Young-diagram inequalities for an SU(3) strip with three sites and one pentagon per cell

For each n ∈ ℤ, the sites aₙ, bₙ and cₙ have three states (colours), P swaps two sites, and

H = Σₙ [P(aₙ, bₙ) + P(aₙ, cₙ) + P(cₙ, aₙ₊₁) + P(bₙ, bₙ₊₁)].

Bound the ground-state energy per cell, e, in exact rationals.

Bounds and percentage ranges are rounded outwards (lower ends down, upper ends up), but values after ≈ are rounded to the nearest. The gap and percentages come from the printed bounds.

Averaged over n, let x = ⟨P(aₙ, bₙ)⟩, y = ⟨P(aₙ, cₙ) + P(cₙ, aₙ₊₁)⟩/2 and z = ⟨P(bₙ, bₙ₊₁)⟩, so that e = x + 2y + z. A block here is two groups of sites, with one coupling inside each and one between them. The sum P(A) of all swaps in a group equals Σ(column − row) over the boxes of its Young diagram, which has at most three rows and is written by row lengths. The swaps across are P(A; B) = P(A ∪ B) − P(A) − P(B), and α⊗β → γ gives the diagrams of A, B and A ∪ B. A block's lowest level, averaged over its images under the lattice's symmetries, is a linear inequality on the means, and a linear program combines these.

Single bonds give x ≥ −1, y ≥ −1 and z ≥ −1, so e ≥ −1 − 2 − 1 = −4. Such blocks of three gain nothing in x, y and z alone.

Blocks of four sites:
- P(c₁, b₂, c₂; a₂) is least for [21]⊗[1] → [211], at −2 − 0 = −2, so x + 2y ≥ −2 (the last optimum had −3).
- P(b₁, a₂, b₃; b₂) is least for [21]⊗[1] → [211], at −2 − 0 = −2, so x + 2z ≥ −2 (was −3).
Then e = (1/2)(x + 2y) + (1/2)(x + 2z) + y ≥ −1 − 1 − 1 = −3. An optimal point is x = 0, y = −1, z = −1. Such blocks of five or six gain nothing in x, y and z alone.

Bring in the uncoupled p = ⟨P(aₙ, aₙ₊₁)⟩, which must cancel in the end:
- P(c₁, b₂, c₂, a₃; a₂) is least for [22]⊗[1] → [221], at −2 − 0 = −2, tied with [31]⊗[1] → [311], so x + 2y + p ≥ −2.
- 2P(a₁, a₂; c₁) − P(a₁, a₂) is least for [11]⊗[1] → [111], at 2(−3 + 1) − (−1) = −3, tied with [2]⊗[1] → [21], so 4y − p ≥ −3.
Then e = (1/4)(x + 2y) + (1/4)(x + 2y + p) + (1/2)(x + 2z) + (1/4)(4y − p) ≥ −1/2 − 1/2 − 1 − 3/4 = −11/4 = −2.75. An optimal point is x = −1/2, y = −3/4, z = −3/4, p = 0.

All two-group blocks of up to six among seven consecutive sites (ordered a₁, b₁, c₁, a₂, …), with 13 unknowns, give e ≥ −2.6822 from 12 inequalities, a separate certificate that is not printed. The uncoupled p was picked with hindsight, by trying subsets of the means in this program's certificate.

From above, take products of antisymmetrized blocks. A swap is −1 inside one, and between blocks its mean is the chance of equal colours. Periods of 1, 2, 3 and 4 cells were searched.
- Single sites, repeated every two cells: give colour 1 to a₁, a₂, colour 2 to b₁, c₁, c₂ and colour 3 to b₂. Then x = 0, y = 0 and z = 0, so e ≤ 0.
- Pairs, repeated every three cells: antisymmetrize c₁a₂ in colours {1, 2}, b₂b₃ in colours {1, 3}, c₂a₃ in colours {2, 3} and c₃a₄ in colours {1, 3}; give colour 2 to b₁. Then x = (0 + 2×1/4)/3 = 1/6, y = (−3×1 + 3×1/4)/6 = −3/8 and z = (2×0 − 1)/3 = −1/3, so e ≤ −11/12 ≈ −0.9167.
- Up to three sites, repeated every cell: antisymmetrize a₁b₁c₁ in a singlet. Then x = −1, y = (1/3 − 1)/2 = −1/3 and z = 1/3, so e ≤ −4/3 ≈ −1.3333.

Numerically, weighted clusters of 9 sites certify e ≥ −2.470 (0.8 s for the best cluster tried), and a matrix-product state of bond dimension 32 certifies e ≤ −2.145 (4 s). The gap between the rational bounds −2.6822 (from all two-group blocks) and −4/3 is 1.35, about 39% of the best upper bound's depth below the infinite-temperature energy of 4/3. By the numerical bounds, the rational lower bound's own error is 15 to 40% of that gap.

The matrix-product state has x = −0.469, y = −0.608, z = −0.461 and p = 0.289 (uncertified).